Borromean windows of AABB and its parts, in Yukawa wells

Particles move in the three-dimensional continuum at zero total momentum, with H = Σkᵢpᵢ² + gΣxᵢⱼ v(rᵢⱼ), p = −i∇ and v(r) = −exp(−r)/r. Here k = ħ²/2m is 1 for A and 1 for B, and x is 0 for AA, 1 for AB and 0 for BB. Like particles are bosons. For AAB, ABB and AABB, numbered as written, bound the critical g above which H has negative spectrum. Which can be bound while none of their parts is?

Bounds are rounded outwards (lower ones down, upper ones up), which can only narrow a proved window. The table's ratios come from the printed bounds, and are also rounded outwards.

Counting nodes at zero energy shows that p² + gv first binds at g₀ ∈ [1.6798, 1.6799]. So a pair binds at g₀(kᵢ + kⱼ)/x, which is in [3.359, 3.360] for AB.
If the kinetic energy T is at least Σaᵢⱼpᵢⱼ², with each pᵢⱼ conjugate to rᵢⱼ, then H ≥ 0 for g ≤ g₀ min(a/x). The naive shares (kᵢ + kⱼ)/(number of bodies − 1) drop each pair's overall motion, and Hall and Post's (kᵢ + kⱼ)(mᵢ + mⱼ)/Σm do not. Better still, take a simplex with squared edges Dᵢⱼ, put (Dⱼₗ − Dᵢₗ)/2Dᵢⱼ of each spectator's pₗ into pᵢⱼ, match T whenever pᵢ = −pⱼ and the rest vanish, and tune D until a is nearly proportional to x. Shares and their equations are exact rationals, used unrounded, and decimals of a/x are rounded down. In the other direction, a trial state has negative energy above g = ⟨T⟩/⟨−Σxv⟩.

AAB. For AB, the naive a/x = 1 gives 1.679, and Hall and Post's 4/3 gives 2.239. Edges D₁₂ = 38 and D₁₃ = 26 give p₁₂ = (p₁ − p₂)/2 and p₁₃ = (p₁ − p₃)/2 − (3/13)p₂. Matching needs
a₁₂ + (361/338) a₁₃ = 2
(1/4) a₁₂ + (725/676) a₁₃ = 2
so T = (4/363) p₁₂² + (676/363) (p₁₃² + p₂₃²). Now a/x ≥ 1.862, and nothing binds up to 3.127. A Gaussian with ⟨r²⟩ ≈ (5.93, 4.05) has ⟨T⟩ ≤ 2.075 and ⟨Σxv⟩ ≤ −0.4102, so its energy is negative from g = 5.059.

ABB. For AB, the naive a/x = 1 gives 1.679, and Hall and Post's 4/3 gives 2.239. Edges D₁₂ = 26 and D₂₃ = 38 give p₁₂ = (p₁ − p₂)/2 + (3/13)p₃ and p₂₃ = (p₂ − p₃)/2. Matching needs
(725/676) a₁₂ + (1/4) a₂₃ = 2
(361/338) a₁₂ + a₂₃ = 2
so T = (676/363) (p₁₂² + p₁₃²) + (4/363) p₂₃². Now a/x ≥ 1.862, and nothing binds up to 3.127. A Gaussian with ⟨r²⟩ ≈ (4.05, 5.93) has ⟨T⟩ ≤ 2.075 and ⟨Σxv⟩ ≤ −0.4102, so its energy is negative from g = 5.059.

AABB. For AB, the naive a/x = 2/3 gives 1.119, and Hall and Post's 1 gives 1.679. Edges D₁₂ = 41, D₁₃ = 35 and D₃₄ = 41 give p₁₂ = (p₁ − p₂)/2, p₁₃ = (p₁ − p₃)/2 − (3/35)p₂ + (3/35)p₄ and p₃₄ = (p₃ − p₄)/2. Matching needs
a₁₂ + (1681/1225) a₁₃ = 2
(1/4) a₁₂ + (3363/2450) a₁₃ + (1/4) a₃₄ = 2
(1681/1225) a₁₃ + a₃₄ = 2
so T = (1/841) p₁₂² + (1225/841) (p₁₃² + p₁₄² + p₂₃² + p₂₄²) + (1/841) p₃₄². Now a/x ≥ 1.456, and nothing binds up to 2.445. A Gaussian with ⟨r²⟩ ≈ (4.74, 4.05, 4.74) has ⟨T⟩ ≤ 3.241 and ⟨Σxv⟩ ≤ −0.8204, so its energy is negative from g = 3.951.

Sums of correlated Gaussians (their number and time in brackets) give upper bounds. The last column is the critical g relative to the g at which one of the cluster's pairs first binds, so it is at most 1.
cluster | critical g ≥ | ≤, small basis | ≤, large basis | ratio
AAB | 3.127 | 3.401 (8, 0.2 s) | 3.341 (32, 1.3 s) | [0.930, 0.995]
ABB | 3.127 | 3.401 (8, 0.2 s) | 3.340 (32, 1.6 s) | [0.930, 0.995]
AABB | 2.445 | 3.014 (10, 0.5 s) | 2.990 (48, 13 s) | [0.727, 0.891]
AAB is bound with no bound part for 3.341 < g ≤ 3.359. ABB is bound with no bound part for 3.340 < g ≤ 3.359. AABB is bound with no bound part for 2.990 < g ≤ 3.127.